A two-dimensional exciton with Rashba coupling in both bands

In effective atomic units, H = ½p² + ½(σ_xp_y − σ_yp_x) + 0.2(τ_xp_y − τ_yp_x) − 1/r describes the relative motion at zero total momentum, with Pauli matrices σ and τ for the two carriers and no exchange. Enclose E, the lowest level with J_z = L_z + (σ_z + τ_z)/2 = 2, in the 2D continuum.

Bounds are rounded outwards (lower ones down, upper ones up), and each ε up to which W ≥ 0 is proved is rounded down. Gaps and percentages come from the printed numbers.

Without the attraction, H₀ has the lowest band ½p² − √((0.7p_y)² + (0.7p_x)²). Its minimum is at |p| = 0.7, where the energy is E₀ = −0.7²/2 = −0.245.

Absorbing the coupling into a matrix gauge field costs at most (0.49 + 0.49)/2, so the diamagnetic inequality gives E ≥ −2 − 0.49 = −2.49. Giving 0.24p² to the attraction puts its lowest level in this sector, n = 3/2, at −(2/9)/0.48. Then the band of H₀ − 0.24p² starts at −0.7²/1.04 = −49/104. Together, E ≥ −0.9342. From above, the trial function r e^(−λr) with n, m, spin = 3/2, 1, ↑↑ has ⟨H⟩ = 0.5λ² − (2/3)λ, and λ = 0.67 gives E ≤ −0.2222.

To prove E ≥ ε, show that H − ε has no negative eigenvalue. For a share t of the kinetic energy, write H − ε = [t(p² + λ²)/2 − 1/r] + W. The bracket is diagonal in the Sturmians, which are Coulomb functions with the common exponent λ and ⟨1/r⟩ = 1. Its entries are tλn − 1, with n = radial nodes + |m| + ½, so only the first few are negative. If W ≥ 0, then W ≥ WP(PWP)⁻¹PW for any projector P (Aronszajn), and with P on a few Sturmians that leaves a finite matrix. For one function φ, with w = ⟨s, Wφ⟩ on each Sturmian s, the determinant changes sign, so that one negative eigenvalue is lifted, if ⟨φ, Wφ⟩ + Σw²/(tλn − 1) < 0. Sturmians left out of a table have w = 0.

Take t = 0.42, λ = 1.2 and ε = −0.725. Then the band of H₀ − 0.21p² starts at −0.7²/1.16 = −49/116. That is at least ε + tλ²/2 = −0.4226, so W ≥ 0. For the single Sturmian φ with n, m, spin = 3/2, 1, ↑↑,
  Wφ = [1.044/r + 0.005 + ½(σ_xp_y − σ_yp_x) + 0.2(τ_xp_y − τ_yp_x)]φ.
The table has each operator's element between s and φ at λ = 1. By scaling, w is their sum with the weights 0.005/1.2 ≈ 0.0041667, 0.5 and 0.2, plus 1.044 for s = φ.
s (n, m, spin) | overlap | σ_xp_y − σ_yp_x | τ_xp_y − τ_yp_x | w | tλn − 1 | w²/(tλn − 1)
3/2, 1, ↑↑ | 3/2 | 0 | 0 | 1.050 | −0.244 | −4.518
5/2, 1, ↑↑ | −√3/2 | 0 | 0 | −0.003608 | 0.26 | 5.0e-5
5/2, 2, ↑↓ | 0 | 0 | √3 | 0.3464 | 0.26 | 0.4615
5/2, 2, ↓↑ | 0 | √3 | 0 | 0.8660 | 0.26 | 2.884
The last column and ⟨φ, Wφ⟩ = 1.050 add up to −0.12 < 0. That lifts the bracket's only negative entry, so E ≥ −0.725.

A mixture φ = Σ c·s does better, at t = 0.4, λ = 1.1 and ε = −0.66. Then the band of H₀ − 0.2p² starts at −0.7²/1.2 = −49/120. That covers ε + tλ²/2 = −0.418. With ⟨X⟩ for ⟨s, Xφ⟩ at λ = 1.1,
  w = ⟨s, Wφ⟩ = 0.66·n·c + 0.055⟨1⟩ + 0.5⟨σ_xp_y − σ_yp_x⟩ + 0.2⟨τ_xp_y − τ_yp_x⟩.
s (n, m, spin) | c | ⟨1⟩ | ⟨σ_xp_y − σ_yp_x⟩ | ⟨τ_xp_y − τ_yp_x⟩ | w | tλn − 1 | w²/(tλn − 1)
3/2, 1, ↑↑ | 15 | 20.455 | −10.392 | −3.4641 | 10.086 | −0.34 | −299.20
5/2, 1, ↑↑ | 0 | −11.8094 | 0 | 0 | −0.64952 | 0.1 | 4.2188
5/2, 2, ↑↓ | −2 | −4.5455 | 0 | 25.981 | 1.6462 | 0.1 | 27.100
5/2, 2, ↓↑ | −6 | −13.6364 | 25.9808 | 0 | 2.3404 | 0.1 | 54.775
7/2, 1, ↑↑ | 0 | 0 | 4.2426 | 1.4142 | 2.4041 | 0.54 | 10.703
7/2, 2, ↑↓ | 0 | 2.0328 | 0 | 0 | 0.11180 | 0.54 | 0.0231
7/2, 2, ↓↑ | 0 | 6.0984 | 0 | 0 | 0.33541 | 0.54 | 0.208
7/2, 3, ↓↓ | 0 | 0 | −5.4772 | −16.432 | −6.0250 | 0.54 | 67.223
Here Σ cw = 134.0 and the last column sums to −134.9. Their total is negative, so E ≥ −0.66.

Now P takes all Sturmians with n ≤ N. The upper bound is Rayleigh–Ritz's in the same shells, with its own λ, and both are checked in interval arithmetic.
N | functions | λ | t | lower | upper | gap/binding | seconds, given λ
3/2 | 1 | 1.2 | 0.42 | −0.725 | −0.22 | 1.3 | 0.008
5/2 | 4 | 1.1 | 0.4 | −0.655 | −0.533 | 0.32 | 0.007
7/2 | 8 | 1.1 | 0.388 | −0.6359 | −0.6238 | 0.031 | 0.009
11/2 | 16 | 1.1 | 0.385 | −0.63191 | −0.63152 | 0.0010 | 0.01
15/2 | 24 | 1.1 | 0.385 | −0.6317895 | −0.6317793 | 2.6e-5 | 0.01
21/2 | 36 | 1.1 | 0.38 | −0.631786398 | −0.631786357 | 1.1e-7 | 0.009
The binding energy obeys 0.386786357 ≤ E₀ − E ≤ 0.386786398, and relative gaps use its lower end. The earlier lower bounds fall short of the best upper one by 480% (diamagnetic inequality), 78% (shared kinetic energy), 24% (one-function projection) and 7.3% (mixture).

Perturbation theory from −2/9 adds −0.58 (|m| = 2) at second order. Its total, −0.802, is below the best lower bound by 44% of the binding energy.

At N = 15/2 and λ = 1.1, a small t leaves more Sturmians with tλn < 1, and a large t makes W ≥ 0 fail sooner:
t | 1/(tλ) | W ≥ 0 is proved up to ε = | lower
0.04 | 22.7 | −0.2795 | none found
0.1 | 9.09 | −0.3328 | none found
0.2 | 4.55 | −0.4273 | −0.631821
0.385 | 2.36 | −0.6313 | −0.6317895
0.69 | 1.32 | −1.2078 | −1.208

The best Ritz function's moments (uncertified), with the first trial's in brackets, are ⟨1/r⟩ ≈ 0.558 (0.447), ⟨r⟩ ≈ 2.29 (2.99), ⟨σ_xp_y − σ_yp_x⟩ ≈ −1.03 (0), ⟨τ_xp_y − τ_yp_x⟩ ≈ −0.945 (0), ⟨σ_z⟩ ≈ 0.218 (1.00) and ⟨σ·τ⟩ ≈ 0.968 (1.00). The weights of abs(m) = 1, 2 and 3 are 0.4518, 0.4302 and 0.1180.

Other levels, bounded the same way:
sector | level | lower | upper | level − E ≥ | ≤
J_z = 0, even mirror parity | 1 | −2.45557 | −2.45556 | −1.82379 | −1.82377
J_z = 0, odd mirror parity | 1 | −2.08857 | −2.08856 | −1.45679 | −1.45677
J_z = 1 | 1 | −2.28947 | −2.28946 | −1.65769 | −1.65767

The sector's lowest level of H + g(σ_xp_y − σ_yp_x) is concave in g, and its slope is the mean ⟨σ_xp_y − σ_yp_x⟩. So the chords between lower bounds at ±g and E ≤ −0.631786357 enclose that mean.
g | lower at g | lower at −g | mean ≥ | ≤
0.1 | −0.740030795 | −0.533597340 | −1.09 | −0.98
0.01 | −0.642163956 | −0.621509160 | −1.038 | −1.027
0.002 | −0.633853895 | −0.629722914 | −1.0338 | −1.0317